Raising a lower bound a few operators at a time: the valence electrons of BH⁻ at 2.35 Å

BH⁻, with its nuclei 2.35 Å apart along z. We keep 5 electrons in 5 localized ROHF/cc-pVDZ orbitals of the doublet, and freeze the other 2. Filled in the mean field: 1 = s(B), 2 = σ(B–H). Half filled: 3 = px(B). Empty: 4 = py(B), 5 = σ*(B–H).

Let a_p and b_p remove an up and a down electron from orbital p, and E_pq = a_p†a_q + b_p†b_q. Then H = Σ h_pq E_pq + ½ Σ (pq|rs) (E_pq E_rs − δ_qr E_ps) is defined by these rounded integrals, with h_pq = h_qp and (pq|rs) = (qp|rs) = (rs|pq). Any others are set to zero. That can drop small repulsion integrals, apart from their mean field, which we add to h. With that and the rounding, this H is only a model of the active space. Energies are in millihartree.
h11 = −1531, h22 = −1206, h33 = −1270, h44 = −1330, h55 = −1280, h12 = −72, h15 = −70, h25 = −105
(11|11) = 456, (11|22) = 233, (11|33) = 416, (11|44) = 447, (11|55) = 403, (22|22) = 453, (22|33) = 233, (22|44) = 240, (22|55) = 334, (33|33) = 417, (33|44) = 401, (33|55) = 372, (44|44) = 481, (44|55) = 399, (55|55) = 442
(12|12) = 12, (13|13) = 86, (14|14) = 93, (15|15) = 71, (23|23) = 5, (24|24) = 5, (25|25) = 86, (34|34) = 22, (35|35) = 20, (45|45) = 23
(11|12) = −4, (11|15) = −17, (11|25) = 80, (22|12) = 18, (22|15) = 43, (22|25) = −89, (33|12) = 4, (33|15) = 8, (33|25) = 67, (44|12) = 5, (44|15) = 10, (44|25) = 75, (55|12) = 14, (55|15) = 29, (55|25) = 36
(12|15) = 28, (12|25) = 3, (13|23) = 4, (13|35) = 10, (14|24) = 4, (14|45) = 12, (15|25) = −2, (23|35) = 9, (24|45) = 9

E₀ is the lowest energy of this finite-basis H for 5 electrons with total spin 1/2. ⟨H⟩ is linear in the moments γ_pq = ⟨E_pq⟩ and Γ(pq|rs) = ⟨E_pq E_rs⟩ − δ_qr γ_ps, the spin-free one- and two-electron reduced density matrices (RDMs). As H is real, we can take the state to be real, with γ_pq = γ_qp and Γ(pq|rs) = Γ(rs|pq) = Γ(qp|sr). Minimizing ⟨H⟩ over all values of the moments that meet a chosen set of necessary conditions is a semidefinite program, and gives a lower bound (the variational 2-RDM method, or bootstrap).

Our operators are the excitations E_pq, the triplet excitations M_pq = √6 b_p†a_q, the singlet pairs S_pq = b_q a_p + b_p a_q, the triplet pairs T_pq = √6 a_q a_p, the hole pairs S† and T†, and c_p = √2 a_p and c†. The square roots only clear fractions. Averaging a state over all directions of its spin leaves γ and Γ unchanged, so we always do so, for trial states too. Then γ and Γ determine the averages of our operators' products. Normal ordering gives
⟨M_pq†M_rs⟩ = 3δ_pr γ_qs − Γ(qp|rs) − 2Γ(qs|rp)
⟨S_pq†S_rs⟩ = Γ(pr|qs) + Γ(ps|qr)

The N-representability conditions that we impose are:
- Sum rules, two for the number of electrons and one for the total spin: Σ γ_pp = 5, Σ_r Γ(pq|rr) = 4γ_pq and Σ Γ(pq|qp) = −4.
- Box bounds: 0 ≤ γ_pp ≤ 2, 0 ≤ Γ(pp|qq) ≤ 4, and any other γ is within ±1 and Γ within ±2.
- ⟨A†A⟩ ≥ 0 for each single operator A above.
- The square O†O has ⟨O†O⟩ ≥ 0 for every real combination O of the operators in a chosen basis, so that their moment matrix ⟨A†B⟩ is positive semidefinite. It has a block for each type of operator, and the constant 1 counts as type E. Complete blocks give the P (S, T), Q (S†, T†) and G (E, M) conditions.

This H is small enough to diagonalize, so we do that first. To make a trial state, we take the main kets of the exact lowest state, and optimize and round their amplitudes. This trial state, which we don't normalize, gives an upper bound. In its kets, pq creates the singlet pair a_p†b_q† + a_q†b_p†, pp creates a_p†b_p†, and a lone p creates a_p†.
ψ = 50|11 22 3⟩ − 9|22 44 3⟩ − 7|11 55 3⟩ − 4|22 55 3⟩ − 3|11 23 5⟩ + |44 55 3⟩
Its energy is U ≈ −3754.702, and its correlation energy, counted from its first ket, is 35. The orbitals hold 1.93, 1.96, 1.00, 0.06 and 0.06 electrons, each rounded separately. By the gap we mean U minus the lower bound, and by a gain or loss a rise or fall of the lower bound. We also solve with complete blocks beforehand, and use that bound and E₀ to judge our progress and decide when to stop.

We start with these operators in the basis:
Complete blocks: E, S†, T, T†
The bound is then −3780.22.

At each step we look for single operators or small groups that would rule out the current minimizer, and shortlist them, mainly by cheap estimates that use ψ. We try each candidate by solving again, and keep the one that raises the bound most per operator. Those that we show or work through are picked afterwards: the winner, and a sample that favours large gains and violations. Choices are made before rounding, and ties or very near ties are broken arbitrarily. Gains, losses and computed bounds follow from the rounded gaps, so a very small gain or loss shows as zero. Moments, matrix entries, weights and other diagnostics are each rounded from unrounded values, so they can disagree in the last digits, or show as zero when small. Numbers are computed in floating point unless they are called proved. Proved bounds are rounded outwards, and the windows between them come from the printed numbers, as do percentages. By the minimizer we mean the optimal moments, taken near their analytic centre if they aren't unique.

The dual solution is a certificate: it writes ⟨H⟩ as the bound plus nonnegative terms, such as weighted squares. A term's slack is its value in ψ, so the slacks add up to the gap and show where the bound, or ψ, falls short. In a tight certificate, an operator's square can therefore have a large weight only if the operator nearly annihilates ψ. A certificate's split into squares isn't unique, so squares that we quote in different places can come from different splits. If a square averages to −v at the minimizer, forcing it up to zero should raise the bound by about kv²/2, where k is its stiffness. A new operator often gains more than that, since it allows other squares too. One extra solve gives the stiffness of every square: 1/k = gᵀ(∇²Φ)⁻¹g, where g is the gradient of that average with respect to the independent moments, and Φ = −μ Σ log det is the interior-point solver's barrier, summed over the blocks and scalar inequalities, at the central path's point with μ = gap/200.

Step 1. The gap is 25.52. We try 22 candidates, and show 6.
Slack in each block or other part of the certificate, leaving out any that rounds to zero: box bounds 0.4, single operators 0.8, E 8.4, S† 10.6, T 1.5, T† 3.8.
Terms with most slack, taking at most one from each block: the square of S11† + 0.37 S22† + 0.31 S33† + 0.28 S44† + … with weight 59 has 7; the square of E13 + 0.39 E35 + 0.31 E23 + 0.19 E53 + … with weight 36 has 2.6; the square of T24† + 0.31 T14† − 0.03 T45† with weight 14 has 1.9.
The off-diagonal moments that lower the minimizer's energy most, relative to ψ, are Γ(22|25) = 0.17 (0.06 in ψ; coefficient −178 in ⟨H⟩, counting every term with this moment), Γ(14|41) = −0.20 (0.00 in ψ; coefficient 93 in ⟨H⟩), γ25 = 0.12 (0.05 in ψ; coefficient −210 in ⟨H⟩) and Γ(15|15) = −0.33 (−0.15 in ψ; coefficient 71 in ⟨H⟩).
add | lowest eigenvector of the enlarged matrix | eigenvalue −v | eigenvector's square in ψ | k | kv²/2 | gain
M11, M44 | M11 − 0.1 M44 | −0.010 | 0 | 5000 | 0.25 | 0.34
M22, M55 | 0.9 M22 + 0.5 M55 | −0.060 | 0.020 | 87 | 0.16 | 0.55
M25, M33, M44, M52 | 0.9 M25 − 0.2 M44 − 0.2 M52 − 0.1 M33 | −0.24 | 0.031 | 80 | 2.3 | 4.42
S11, S22, S44, S55 | 0.7 S44 + 0.7 S55 + 0.2 S11 + 0.1 S22 | −0.45 | 0.018 | 17 | 1.7 | 3.73
S11, S44 | S44 + 0.2 S11 | −0.16 | 0.003 | 160 | 2.0 | 1.29
S11, S44, S55 | 0.8 S44 + 0.6 S55 + 0.2 S11 | −0.41 | 0.043 | 15 | 1.3 | 2.02
We keep M25, M33, M44 and M52. To see why M25 and M52 go together, note that M25|11 55 3⟩ = −M52|11 22 3⟩. These kets have amplitudes −7 and 50 in ψ, so they cancel in M25 − 0.14 M52. Its square averages to 0.010 in ψ, against 0.12 for M25 alone. The new certificate has M52 in the square of M25 − 0.17 M52 − 0.12 M44 − 0.11 M33, with weight 38, and its cross terms with M52 supply 39 of the coefficient 86 of Γ(25|25) in ⟨H⟩.

Step 2. The gap is 21.10. We try 22 candidates, and show 9.
(a) The minimizer has Γ(25|25) = −0.35 (−0.27 in ψ; coefficient 86 in ⟨H⟩) and Γ(23|35) = −0.26 (−0.12 in ψ; coefficient 18 in ⟨H⟩). For A = M25, B = M15, C = M52 and D = M33,
⟨A†A⟩ = 3γ55 − 2Γ(22|55) − Γ(25|52) = 0.2432
⟨A†B⟩ = −2Γ(12|55) − Γ(15|52) = −0.042, ⟨B†B⟩ = 3γ55 − 2Γ(11|55) − Γ(15|51) = 0.240
⟨A†C⟩ = −3Γ(25|25) = 1.041, ⟨B†C⟩ = −3Γ(15|25) = 0.037, ⟨C†C⟩ = 3γ22 − 2Γ(22|55) − Γ(25|52) = 5.67
⟨A†D⟩ = −2Γ(23|35) − Γ(25|33) = 0.415, ⟨B†D⟩ = −2Γ(13|35) − Γ(15|33) = 0.19, ⟨C†D⟩ = −2Γ(23|35) − Γ(25|33) = 0.41, ⟨D†D⟩ = 3γ33 − 3Γ(33|33) = 2.80
So O = A + 0.3B − 0.17C − 0.14D has ⟨O†O⟩ = −0.012, against 0.034 in ψ.
Adding M15 would give the enlarged matrix the lowest eigenvalue −0.021, whose eigenvector's square has stiffness 630, which suggests a gain of 0.14. It gains 0.32.
(b) The minimizer has γ11 = 1.83 (1.93 in ψ) and Γ(11|12) = 0.06 (0.00 in ψ; coefficient −8 in ⟨H⟩). For A = M11 and B = M21,
⟨A†A⟩ = 3γ11 − 3Γ(11|11) = 0
⟨A†B⟩ = −3Γ(11|12) = −0.19, ⟨B†B⟩ = 3γ11 − 2Γ(11|22) − Γ(12|21) = 0
So O = A + B has ⟨O†O⟩ = −0.38, against 0.13 in ψ.
Adding M11 and M21 would give eigenvalue −0.23 and stiffness 62, so we expect 1.6. They gain 4.13, and separately they gain 1.73 and 0.01.
(c) The minimizer has Γ(12|21) = −1.63 (−1.88 in ψ; coefficient 12 in ⟨H⟩), γ11 = 1.83 (1.93 in ψ), γ22 = 1.90, Γ(11|11) = 1.83, Γ(11|22) = 3.55 and Γ(22|22) = 1.87. For O = M11 + 0.9 M22,
⟨O†O⟩ = [3γ11 − 3Γ(11|11)] + 0.81[3γ22 − 3Γ(22|22)] − 1.8[Γ(11|22) + 2Γ(12|21)] = 0.00 + 0.07 − 0.52 = −0.45, against 0.016 in ψ.
Adding M11 and M22 would give eigenvalue −0.29 and stiffness 53, so we expect 2.2. They gain 2.71, and separately they gain 1.73 and 0.11.
Gains from other candidates: M11 → 1.73; M11, M21 and M22 → 4.53; M55 → 0.24; S11 and S44 → 1.03; S12 and S44 → 0.08; S44 and S55 → 0.09.
We keep M11 and M21. Since M21 puts an electron into the nearly full σ(B–H), it nearly annihilates ψ, and its square averages to only 0.13 there. The new certificate has M21 in the square of M11 − 0.89 M25 + 0.22 M21 + 0.14 M52 + …, with weight 32, and its cross terms with M21 supply 26 of the coefficient 86 of Γ(15|22) in ⟨H⟩.

Step 3. The gap is 16.97. We try 22 candidates, and show 8.
Slack by part: box bounds 0.3, single operators 1.0, E 5.4, M 0.8, S† 7.9, T 0.8, T† 0.8.
Terms with most slack: the square of S11† + 0.27 S33† + 0.27 S25† + 0.25 S44† + … with weight 74 has 4.9; the square of E13 + 0.49 E35 + 0.22 E23 + 0.17 E53 + … with weight 31 has 2.0.
(a) The minimizer has γ11 = 1.85 (1.93 in ψ) and Γ(11|15) = 0.07 (0.00 in ψ; coefficient −34 in ⟨H⟩). For A = M11, B = M15 and C = M44,
⟨A†A⟩ = 3γ11 − 3Γ(11|11) = 0.013
⟨A†B⟩ = 3γ15 − 3Γ(11|15) = −0.089, ⟨B†B⟩ = 3γ55 − 2Γ(11|55) − Γ(15|51) = 0.23
⟨A†C⟩ = −Γ(11|44) − 2Γ(14|41) = 0.08, ⟨B†C⟩ = −2Γ(14|45) − Γ(15|44) = 0.04, ⟨C†C⟩ = 3γ44 − 3Γ(44|44) = 0.66
So O = A + 0.4B − 0.1C has ⟨O†O⟩ = −0.034, against 0.0061 in ψ.
Adding M15 would give eigenvalue −0.044 and stiffness 320, so we expect 0.31. It gains 0.67.
(b) The minimizer has Γ(44|44) = 0 (0.06 in ψ), Γ(11|11) = 1.85 and Γ(14|14) = −0.34. For O = S44 + 0.2 S11,
⟨O†O⟩ = 2Γ(44|44) + 0.08Γ(11|11) + 0.8Γ(14|14) = 0.000 + 0.148 − 0.272 = −0.124, against 0.003 in ψ.
Adding S11 and S44 would give eigenvalue −0.12 and stiffness 170, so we expect 1.2. They gain 0.86.
(c) The minimizer has Γ(34|34) = −0.17 (0.00 in ψ; coefficient 22 in ⟨H⟩), Γ(13|13) = −0.01 and Γ(33|33) = 0. For O = S44 + 0.8 S33 + 0.2 S11,
⟨O†O⟩ = 2Γ(44|44) + 1.28Γ(33|33) + 0.08Γ(11|11) + 3.2Γ(34|34) + 0.8Γ(14|14) + 0.64Γ(13|13) = 0.00 + 0.00 + 0.15 − 0.54 − 0.27 − 0.01 = −0.67, against 0.003 in ψ.
Adding S11, S33 and S44 would give eigenvalue −0.39 and stiffness 3.3, so we expect 0.25. They gain 1.39.
Gains from other candidates: M22 → 0.40; M55 → 0.24; S12 and S33 → 0.06; S15 and S25 → 0.04; S33 and S44 → 0.21.
We keep M15, which moves an electron from σ*(B–H) to s(B) and flips its spin. Since M15 takes an electron from the nearly empty σ*(B–H), it nearly annihilates ψ, and its square averages to only 0.038 there. The new certificate has M15 in the square of M11 + 0.34 M25 + 0.21 M15 − 0.15 M44 + …, with weight 29, and its cross terms with M15 supply all of the coefficient −4 of Γ(15|52) in ⟨H⟩.

Step 4. The gap is 16.30. We try 22 candidates, and show 6.
(a) The minimizer has Γ(12|21) = −1.741 (−1.88 in ψ; coefficient 12 in ⟨H⟩), γ11 = 1.87 (1.93 in ψ), γ22 = 1.92, Γ(11|11) = 1.86, Γ(11|22) = 3.66 and Γ(22|22) = 1.89. For O = M11 + 0.9 M22,
⟨O†O⟩ = [3γ11 − 3Γ(11|11)] + 0.81[3γ22 − 3Γ(22|22)] − 1.8[Γ(11|22) + 2Γ(12|21)] = 0.03 + 0.07 − 0.32 = −0.22, against 0.016 in ψ.
Adding M22 would give eigenvalue −0.16 and stiffness 28, so we expect 0.36. It gains 0.59.
(b) The minimizer has Γ(44|44) = 0 (0.06 in ψ) and Γ(14|14) = −0.32. For O = S44 + 0.2 S11,
⟨O†O⟩ = 2Γ(44|44) + 0.08Γ(11|11) + 0.8Γ(14|14) = 0.000 + 0.149 − 0.256 = −0.107, against 0.003 in ψ.
Adding S11 and S44 would give eigenvalue −0.11 and stiffness 170, so we expect 1.0. They gain 0.70.
Gains from other candidates: M12 → 0.59; S15 and S33 → 0.01; S33 and S44 → 0.35; S33 and S55 → 0.01.
We keep M22, which flips the spin in σ(B–H).

Step 5. The gap is 15.71. We try 22 candidates.
Off the diagonal, the energy is lowered most by Γ(14|41) = −0.15 (0.00 in ψ; coefficient 93 in ⟨H⟩), Γ(15|15) = −0.26 (−0.15 in ψ; coefficient 71 in ⟨H⟩) and Γ(22|25) = 0.10 (0.06 in ψ; coefficient −178 in ⟨H⟩).
As a check, we then solve for each operator not yet in block M, with these gains: M12 → 0.53; M13 → 0.00; M14 → 0.00; M23 → 0.00; M24 → 0.00; M31 → 0.00; M32 → 0.00; M34 → 0.00; M35 → 0.00; M41 → 0.00; M42 → 0.00; M43 → 0.00; M45 → 0.00; M51 → 0.18; M53 → 0.00; M54 → 0.00; M55 → 1.11.
The best of these is also the best of our candidates. We keep M55, which flips the spin in σ*(B–H).

Step 6. The gap is 14.60. We try 22 candidates, and show 8.
(a) The minimizer has Γ(34|34) = −0.26 (0.00 in ψ; coefficient 22 in ⟨H⟩), Γ(33|33) = 0, Γ(35|35) = −0.12, Γ(44|44) = 0, Γ(45|45) = −0.04 and Γ(55|55) = 0.06. For O = S33 + 0.9 S44 + 0.4 S55,
⟨O†O⟩ = 2Γ(33|33) + 1.62Γ(44|44) + 0.32Γ(55|55) + 3.6Γ(34|34) + 1.6Γ(35|35) + 1.44Γ(45|45) = 0.00 + 0.00 + 0.02 − 0.94 − 0.19 − 0.06 = −1.17, against 0.15 in ψ.
Adding S33, S44 and S55 would give eigenvalue −0.60 and stiffness 4.1, so we expect 0.74. They gain 1.00.
(b) The minimizer has γ11 = 1.89 (1.93 in ψ) and γ12 = 0.028 (0.000 in ψ; coefficient −144 in ⟨H⟩). For A = M11, B = M12, C = M21 and D = M44,
⟨A†A⟩ = 3γ11 − 3Γ(11|11) = 0.014
⟨A†B⟩ = 3γ12 − 3Γ(11|12) = 0.068, ⟨B†B⟩ = 3γ22 − 2Γ(11|22) − Γ(12|21) = 0.218
⟨A†C⟩ = −3Γ(11|12) = −0.015, ⟨B†C⟩ = −3Γ(12|12) = −0.131, ⟨C†C⟩ = 3γ11 − 2Γ(11|22) − Γ(12|21) = 0.12
⟨A†D⟩ = −Γ(11|44) − 2Γ(14|41) = 0.06, ⟨B†D⟩ = −Γ(12|44) − 2Γ(14|42) = −0.02, ⟨C†D⟩ = −Γ(12|44) − 2Γ(14|42) = −0.02, ⟨D†D⟩ = 3γ44 − 3Γ(44|44) = 0.58
So O = A − 0.5B − 0.4C − 0.1D has ⟨O†O⟩ = −0.031, against 0.050 in ψ.
Adding M12 would give eigenvalue −0.058 and stiffness 200, so we expect 0.34. It gains 0.67.
Gains from other candidates: M35 and M53 → 0.02; S11 and S44 → 0.32; S25 and S33 → 0.01; S25 and S44 → 0.01; S33 and S44 → 0.66; S44 and S55 → 0.04.
We keep M12, which moves an electron from σ(B–H) to s(B) and flips its spin. The new certificate has M12 in the square of M25 − 0.37 M21 − 0.36 M12 + 0.32 M11 + …, with weight 16.

Step 7. The gap is 13.93. We try 20 candidates, and show 8.
(a) The minimizer has Γ(34|34) = −0.25 (0.00 in ψ; coefficient 22 in ⟨H⟩), Γ(35|35) = −0.18 (0.00 in ψ; coefficient 20 in ⟨H⟩), Γ(33|33) = 0, Γ(44|44) = 0, Γ(45|45) = −0.05 and Γ(55|55) = 0.06. For O = S33 + 0.9 S44 + 0.6 S55,
⟨O†O⟩ = 2Γ(33|33) + 1.62Γ(44|44) + 0.72Γ(55|55) + 3.6Γ(34|34) + 2.4Γ(35|35) + 2.16Γ(45|45) = 0.00 + 0.00 + 0.04 − 0.90 − 0.43 − 0.11 = −1.40, against 0.19 in ψ.
Adding S33, S44 and S55 would give eigenvalue −0.65 and stiffness 4.9, so we expect 1.0. They gain 1.19.
(b) The minimizer has Γ(11|11) = 1.89, Γ(13|13) = 0.04, Γ(14|14) = −0.30 and Γ(15|15) = −0.25. For O = S33 + S44 + 0.7 S55 + 0.2 S11,
⟨O†O⟩ = 2Γ(33|33) + 2Γ(44|44) + 0.98Γ(55|55) + 0.08Γ(11|11) + 4Γ(34|34) + 2.8Γ(35|35) + 0.8Γ(13|13) + 2.8Γ(45|45) + 0.8Γ(14|14) + 0.56Γ(15|15) = 0.21 (diagonal) − 1.99 (cross terms) = −1.78, against 0.04 in ψ.
Adding S11, S33, S44 and S55 would give eigenvalue −0.71 and stiffness 5.9, so we expect 1.5. They gain 2.34.
Gains from other candidates: M23 and M35 → 0.01; M35 and M53 → 0.05; M51 → 0.27; S11 and S44 → 0.33; S33 and S44 → 0.60; S33 and S55 → 0.25.
We keep S11, S33, S44 and S55. Note that S44|22 44 3⟩ = S11|11 22 3⟩. These kets have amplitudes −9 and 50 in ψ, so they cancel in S44 + 0.18 S11. Its square averages to 0.0010 in ψ, against 0.12 for S44 alone. The new certificate has S11 in the square of S44 + 0.38 S55 + 0.28 S33 + 0.25 S11, with weight 6.7.

With 14 operators added, the bound is −3766.29 and the gap is 11.59. We stop here, because little is left to gain in this way.

To judge what completing one block would gain, we can add up kv²/2 over the negative eigenvectors that it would have at the last minimizer:
block | lowest eigenvalue | Σ kv²/2 | gain
M | −0.085 | 0.32 | 0.62
S | −0.082 | 0.79 | 1.31
Completing every block, which gives all of P, Q and G, would leave a gap of 10.14. Adding the T1 and T2 conditions as well, ⟨O†O + OO†⟩ ≥ 0 for every cubic O, would leave 1.632.

A cheaper search takes the candidate with the highest score per operator at each step, without trying the others. Let −v be the lowest eigenvalue that the candidate's block would have at the minimizer, and s the average in ψ of that eigenvector's square. To offset the factors √6, we divide the violations in blocks M, T and T† by 3 before comparing them. From the same start, each score picks up to 14 operators, and stops sooner if it finds no candidate that fits. These are its picks, and the gap after each:
By the violation v: S11, S44 and S55 → 23.50; S33 → 23.05; S22 → 20.98; S25 → 20.32; S24 and S45 → 19.70; M11 and M22 → 18.77; S15 → 18.32; S12 → 17.91; M55 → 17.45; M21 → 16.90.
By the relative violation v/(v + s): M11 and M44 → 25.18; M22 → 23.45; M15 → 22.68; M55 → 21.40; M21 → 20.32; M25 → 19.71; M52 → 17.33; M33 → 14.60; M12 → 13.93; S11 and S44 → 13.60; S33 → 12.85; S55 → 11.59.
By their product v²/(v + s): S11, S44 and S55 → 23.50; S33 → 23.05; S22 → 20.98; S25 → 20.32; S24 and S45 → 19.70; M11 and M22 → 18.77; S15 → 18.32; M44 and M55 → 17.24; M25 → 16.27.
The search above left 11.59 after 14 operators.

The sum-of-squares certificate for the conditions that we chose, rounded to rational numbers and verified in exact arithmetic, proves E₀ ≥ −3766.29. These are some of its main squares:
weight | operator | slack
91 | S11† + 0.22 S33† + 0.21 S44† + 0.18 S25† + … | 2.4
79 | S25† − 0.98 S22† − 0.11 S55† − 0.1 S12† + … | 0.03
58 | E22 + 0.91 E55 − 0.59 E25 − 2.06 + … | 1.5
33 | M25 − 0.48 M22 − 0.22 M55 − 0.21 M44 + … | 1.2
26 | E14 + 0.33 E45 + 0.2 E41 + 0.15 E24 + … | 0.3
7.0 | S44 + 0.32 S55 + 0.24 S11 + 0.19 S33 | 0.1
Note that S11†|22 44 3⟩ = S44†|11 22 3⟩. These kets have amplitudes −9 and 50 in ψ, so they cancel in S11† + 0.18 S44†. Its square averages to 0.026 in ψ, against 0.15 for S11† alone.

With the trial state, we have proved −3766.29 ≤ E₀ ≤ −3754.70, a window of 11.59, or 33% of ψ's correlation energy. Our earlier diagonalization gave E₀ ≈ −3755.91, so the lower bound is off by 10.38 and the upper by 1.21.